Matching powers in a factorization for a decic potential in three dimensions

A particle in three dimensions has H = −∇² + V with V = 9r¹⁰ + 6r⁸ + 7r⁶ − 123r⁴/4 − 8r² (ħ²/2m = 1). E₀ is its lowest energy with angular momentum ℓ = 2. Choose the factorization so as to cancel as much of V as possible. Does it give E₀ exactly?

Bounds are rounded outwards (lower ones down, upper ones up). Gaps and percentages come from the rounded numbers as printed.

Writing ψ = r²Yf(r), with Y a spherical harmonic, makes f a radial function in 7 dimensions, with ∇²f = f″ + 6f′/r and weight r⁶.

For real W(r), integrating ‖f′ + Wf‖² by parts gives H = A†A + U, with A = d/dr + W and U = V + div W − W², where div W = W′ + 6W/r (it is enough to treat f that vanish near r = 0). As A†A ≥ 0, E₀ ≥ inf U, and a number lies under U if the difference can be written with no negative term. Take W = ar⁵ + br³ + kr, and cancel the coefficients in U of
  r¹⁰: 9 − a² = 0, take a = 3
  r⁸: 6 − 2ab = 6 − 6b = 0, so b = 1
  r⁶: −2ak − b² + 7 = 6 − 6k = 0, so k = 1

With W = 3r⁵ + r³ + r,
  div W = 33r⁴ + 9r² + 7 and W² = 9r¹⁰ + 6r⁸ + 7r⁶ + 2r⁴ + r²
  U = r⁴/4 + 7
  U − 7 = r⁴/4 ≥ 0
so E₀ ≥ 7, though not with equality, as U isn't constant.

Upper bound. The mean energy of any trial state is at least E₀. Take f = φ = r^(9/2) e^(−5r²), so that f′/φ = 9/(2r) − 10r. Averaging over the normalized φ², ⟨rⁿ⁺²⟩/⟨rⁿ⟩ = (n + 16)/20, so ⟨1/r²⟩ = 10/7, ⟨r²⟩ = 4/5, ⟨r⁴⟩ = 18/25, ⟨r⁶⟩ = 18/25, ⟨r⁸⟩ = 99/125 and ⟨r¹⁰⟩ = 594/625. Then
  kinetic = ⟨100r² − 90 + 81/(4r²)⟩ = 80 − 90 + 405/14 = 265/14
  potential = ⟨9r¹⁰ + 6r⁸ + 7r⁶ − 123r⁴/4 − 8r²⟩ = 5346/625 + 594/125 + 126/25 − 1107/50 − 32/5 = −12743/1250
and E₀ ≤ 265/14 − 12743/1250 = 38212/4375 < 8.74.

So 7.00 ≤ E₀ ≤ 8.74, a gap of 7.0% of the height above the bottom of the well (24.9). Numerically (uncertified) E₀ ≈ 7.173. On the same scale the lower bound misses it by 0.69%, and the upper by 6.3%.